Bounds on CHeH⁷⁺ (line, R = 0.8 bohr) carried over from other molecules

Two electrons move in the continuum around fixed nuclei: He, C and H lie on a line in that order, with spacing R, where R = 0.8. In atomic units Ĥ = h₁ + h₂ + 1/r₁₂, with h = −∇²/2 − 2/r_He − 6/r_C − 1/r_H. Energies omit the nuclear repulsion, 6/0.8 + 12/0.8 + 2/1.6 = 23.75. The point group is C∞v, of whose rotations about the z axis only multiples of 45° are used to sort the states. How well do certified results for other charges and sizes bound the energy E of its lowest singlet and triplet, with no new integral?

Bounds are rounded outwards (lower ones down, upper ones up), with L/κ and its weighted sum rounded down and the cost of missing charge up. Percentages come from the printed numbers.

Let another molecule have the certified lower bound L, and fit on some of these centres when enlarged κ times. Scaling gives κT − ΣZ/r + 1/r₁₂ ≥ L/κ with its charges Z, where T is the kinetic energy. From a library of solved molecules of comparable charge and size, a linear program picks some, with weights w that use no more repulsion than Ĥ has (Σw ≤ 1), and leave a share t = 1 − Σwκ ≥ 0 of T. If charges totalling z are missing once w is rounded down, they and tT are bounded like a hydrogenic atom, which costs z²/t for singlets and 5z²/(8t) for triplets. Then E is at least Σ wL/κ less that cost. Each row names a molecule, its charges and the centres that it is put on, and κ is the first two centres' distance here over that in the molecule (rounded up if irrational).

singlets of diatomics | L | κ | Z at He | Z at C | Z at H | L/κ | w
BeHe⁴⁺ (4, 2) on C, He | −16.921 | 0.8/1.25 = 0.64 | 2 | 4 | 0 | −26.440 | 13/56
BeHe⁴⁺ (4, 2) on C, H | −16.921 | 0.8/1.25 = 0.64 | 0 | 4 | 2 | −26.440 | 0.125
BLi⁶⁺ (5, 3) on C, H | −28.180 | 0.8/1 = 0.8 | 0 | 5 | 3 | −35.225 | 0.25
OLi⁹⁺ (8, 3) on C, He | −69.275 | 0.8/0.6 = 4/3 | 3 | 8 | 0 | −51.957 | 3/14
FB¹²⁺ (9, 5) on C, He | −96.031 | 0.8/0.5 = 1.6 | 5 | 9 | 0 | −60.020 | 5/28
weighted sum |  | 1 | 2 | 6 | 1 | −40.1007 | 1

No charge is missing, so E ≥ −40.1007.

singlets of up to three centres | L | κ | Z at He | Z at C | Z at H | L/κ | w
BHeH⁶⁺ (2, 5, 1) on He, C, H | −28.057 | 0.8/1 = 0.8 | 2 | 5 | 1 | −35.072 | 0.5
BHeH⁶⁺ (2, 5, 1) on H, C, He | −28.057 | 0.8/1 = 0.8 | 1 | 5 | 2 | −35.072 | 0.25
FLi¹⁰⁺ (9, 3) on C, He | −87.674 | 0.8/0.5 = 1.6 | 3 | 9 | 0 | −54.797 | 0.25
weighted sum |  | 1 | 2 | 6 | 1 | −40.0033 | 1

No charge is missing, so E ≥ −40.0033. From above, the library's best singlet trial function for this shape, that of BHeH⁶⁺ (2, 5, 1) on He, C, H, with κ = 0.8, has T ≤ 21.956, 1/r₁₂ ≤ 2.805 and Σ1/r ≥ 2.039 at He, 9.350 at C and 1.984 at H, so E ≤ 21.956/0.8² + (2.805 − 2·2.039 − 6·9.350 − 1.984)/0.8 ≤ −39.890.

triplets of diatomics | L | κ | Z at He | Z at C | Z at H | L/κ | w
NeBe¹²⁺ (10, 4) on C, He | −82.506 | 0.8/0.5 = 1.6 | 4 | 10 | 0 | −51.567 | 0.125
BeHe⁴⁺ (4, 2) on C, He | −13.829 | 0.8/1.25 = 0.64 | 2 | 4 | 0 | −21.608 | 0.125
BeHe⁴⁺ (4, 2) on C, H | −13.829 | 0.8/1.25 = 0.64 | 0 | 4 | 2 | −21.608 | 0.5
FB¹²⁺ (9, 5) on C, He | −77.693 | 0.8/0.5 = 1.6 | 5 | 9 | 0 | −48.559 | 0.25
weighted sum |  | 1 | 2 | 6 | 1 | −32.0907 | 1

No charge is missing, so E ≥ −32.0907.

triplets of up to three centres | L | κ | Z at He | Z at C | Z at H | L/κ | w
BH₂⁵⁺ (1, 5, 1) on He, C, H | −18.819 | 0.8/1 = 0.8 | 1 | 5 | 1 | −23.524 | 0.095
BHeH⁶⁺ (2, 5, 1) on He, C, H | −21.673 | 0.8/1 = 0.8 | 2 | 5 | 1 | −27.092 | 0.712
BHe₂⁷⁺ (2, 5, 2) on He, C, H | −25.249 | 0.8/0.8 = 1 | 2 | 5 | 2 | −25.249 | 0.095
FLi¹⁰⁺ (9, 3) on C, He | −64.218 | 0.8/0.5 = 1.6 | 3 | 9 | 0 | −40.137 | 0.095
weighted sum |  | 0.8926 | 1.994 | 5.365 | 0.997 | −27.7360 | 0.997

With z = 0.006 + 0.635 + 0.003 and t = 0.1074, E ≥ −27.7360 − 2.4136 = −30.1496. From above, the library's best triplet trial function for this shape, that of BHeH⁶⁺ (2, 5, 1) on He, C, H, with κ = 0.8, has T ≤ 16.419, 1/r₁₂ ≤ 1.066 and Σ1/r ≥ 3.289 at He, 6.193 at C and 1.608 at H, so E ≤ 16.419/0.8² + (1.066 − 2·3.289 − 6·6.193 − 1.608)/0.8 ≤ −29.692.

Solving this system directly shows the losses. In brackets is each bound's distance from the direct upper bound, relative to the ionization energy (the ion's ground energy, from a separate trial function, less this level's upper bound: −21.759 + 39.931 = 18.172 for ¹Σ⁺, −21.759 + 29.812 = 8.053 for ³Σ⁺):

spin | direct enclosure | direct, without electron repulsion | carried lower bounds | carried upper bound
singlet | [−39.9313296, −39.9312815] | −43.522 (20%) | −40.1007 (0.93%), −40.0033 (0.40%) | −39.890 (0.23%)
triplet | [−29.813325, −29.812738] | −31.172 (17%) | −32.0907 (28%), −30.1496 (4.2%) | −29.692 (1.5%)

The carried bounds alone put the triplet at least 9.7404 above the singlet.